Po⁴³⁺ with a weaker or stronger exclusion principle

Po⁴³⁺ (niobium-like polonium) has 41 electrons and a fixed nucleus, with H = Σᵢ(−½∇ᵢ² − 84/rᵢ) + W (continuum, nonrelativistic, atomic units), where W sums 1/rᵢⱼ over 820 pairs. Suppose that the electrons were fermions with g spin states: g = 2 is the real case, and g = 41 has the same lowest energy as bosons. Bound the lowest energy E(g) for g = 1, 2, 4, 5, 8 and 41.

Bounds on energies and on their ratios are rounded outwards (lower ones down, upper ones up). Gaps and percentages come from the printed numbers.

Without W, shell n holds gn² particles at −3528/n²:

g | shell populations | Σ 1/(2n²) | E(g) ≥
1 | 1, 4, 9, 16, 11 | 111/50 | −15665
2 | 2, 8, 18, 13 | 109/32 | −24035
4 | 4, 16, 21 | 31/6 | −36456
5 | 5, 20, 16 | 53/9 | −41552
8 | 8, 32, 1 | 145/18 | −56840
41 | 41 | 41/2 | −144648

Smearing the 41 electrons to Gaussians of width s lowers their repulsion, and their difference from a screening charge (charges q shaped like exp(−r²/a²)) has a positive Coulomb energy. Dropping that square gives Onsager's inequality W ≥ Σᵢu(rᵢ) − D, with u(r) = maxₛ[Σq erf(r/√(a² + s²))/r − 1/(√(2π)s)] and D = ΣΣqq′/√(π(a² + a′²)). That leaves independent electrons, whose lowest levels we add up. This holds for every g, with g(2l + 1) places in each level of −½∇² − 84/r + u.

For g = 1, (q, a) = (1.8, 0.028), (6.3, 0.081), (16.9, 0.21), (16.1, 0.48) gives D ≤ 2733.88 and, per electron, the lower bounds 1s −3282.93, 2s −678.19, 2p³ −669.36, 3s −237.53, 3p³ −232.32, 3d⁵ −222.02, 4s −107.72, 4p³ −104.83, 4d⁵ −99.20, 4f⁷ −91.33, 5s −59.33, 5p³ −57.78, 5d⁵ −54.81, 5f² −50.79, so E(1) ≥ −10179.61 − 2733.88 ≥ −12914. Hartree–Fock for 1s 2s 2p³ 3s 3p³ 3d⁵ 4s 4p³ 4d⁵ 4f⁷ 5s 5p³ 5d⁵ 5f² gives E(1) ≤ −12782.

For g = 2, (q, a) = (1.7, 0.017), (5.4, 0.048), (16.4, 0.12), (17.6, 0.31) gives D ≤ 4269.54 (the unrounded sum of self-energies near 67.8, 242, 894, 399 and cross terms near 203, 260, 109, 773, 342, 980) and, per electron, the lower bounds 1s² −3153.55, 2s² −601.67, 2p⁶ −584.36, 3s² −201.51, 3p⁶ −193.18, 3d¹⁰ −177.42, 4s² −93.00, 4p⁶ −89.21, 4d⁵ −82.32, so E(2) ≥ −15485.76 − 4269.54 ≥ −19756. Hartree–Fock for [Kr] 4d⁵ gives E(2) ≤ −19479.

For g = 4, (q, a) = (2, 0.012), (3.8, 0.03), (11.9, 0.06), (23.2, 0.17) gives D ≤ 6606.12 and, per electron, the lower bounds 1s⁴ −2976.40, 2s⁴ −520.70, 2p¹² −491.12, 3s⁴ −171.68, 3p¹² −160.67, 3d⁵ −141.92, so E(4) ≥ −23206.20 − 6606.12 ≥ −29813. Hartree–Fock for 1s⁴ 2s⁴ 2p¹² 3s⁴ 3p¹² 3d⁵ gives E(4) ≤ −29296.

For g = 5, (q, a) = (3.3, 0.013), (10.3, 0.043), (9.7, 0.077), (17.5, 0.18) gives D ≤ 7517.79 and, per electron, the lower bounds 1s⁵ −2906.52, 2s⁵ −496.61, 2p¹⁵ −462.07, 3s⁵ −167.03, 3p¹¹ −155.32, so E(5) ≥ −26490.37 − 7517.79 ≥ −34009. Hartree–Fock for 1s⁵ 2s⁵ 2p¹⁵ 3s⁵ 3p¹¹ gives E(5) ≤ −33385.

For g = 8, (q, a) = (2.5, 0.0098), (4.6, 0.019), (20.4, 0.057), (13.2, 0.1) gives D ≤ 11354.35 and, per electron, the lower bounds 1s⁸ −2701.31, 2s⁸ −415.30, 2p²⁴ −369.21, 3s −147.98, so E(8) ≥ −33941.90 − 11354.35 ≥ −45297. Hartree–Fock for 1s⁸ 2s⁸ 2p²⁴ 3s gives E(8) ≤ −44318.

For g = 41, (q, a) = (5.4, 0.0075), (22.2, 0.016), (13.3, 0.031) gives D ≤ 35862.16 (the unrounded sum of self-energies near 1551, 12288, 2276 and cross terms near 7655, 2541, 9550) and, per electron, the lower bounds 1s⁴¹ −1776.17, so E(41) ≥ −72822.97 − 35862.16 ≥ −108686. Hartree–Fock for 1s⁴¹ gives E(41) ≤ −105259. By hand, 41 copies of exp(−ζr) with ζ = 84 − 5 × 40/16 = 71.5 give −41ζ²/2 ≤ −104801.

Each gap, split by evaluating the steps in the determinant, against its exchange and self-interaction energy X (uncertified):

g | gap | gap/upper bound's size | smearing loss | dropped square | the rest | X | gap/X
1 | 132 | 1.0% | 49 | 81 | 2 | 234 | 0.56
2 | 277 | 1.4% | 121 | 153 | 3 | 295 | 0.94
4 | 517 | 1.8% | 233 | 279 | 5 | 371 | 1.4
5 | 624 | 1.9% | 281 | 338 | 5 | 397 | 1.6
8 | 979 | 2.2% | 434 | 537 | 8 | 495 | 2.0
41 | 3427 | 3.3% | 1379 | 2021 | 27 | 893 | 3.8

Thomas–Fermi theory would make E proportional to g^(2/3), which ratios of the bounds can test.

g | (g/2)^(2/3) | E(g)/E(2), certified | that scaling is
1 | 0.630 | 0.646 to 0.663 | too small
4 | 1.587 | 1.482 to 1.531 | too large
5 | 1.842 | 1.689 to 1.746 | too large
8 | 2.520 | 2.243 to 2.326 | too large
41 | 7.490 | 5.327 to 5.580 | too large

So the exclusion principle costs Po⁴³⁺ between 85503 and 89207 hartree.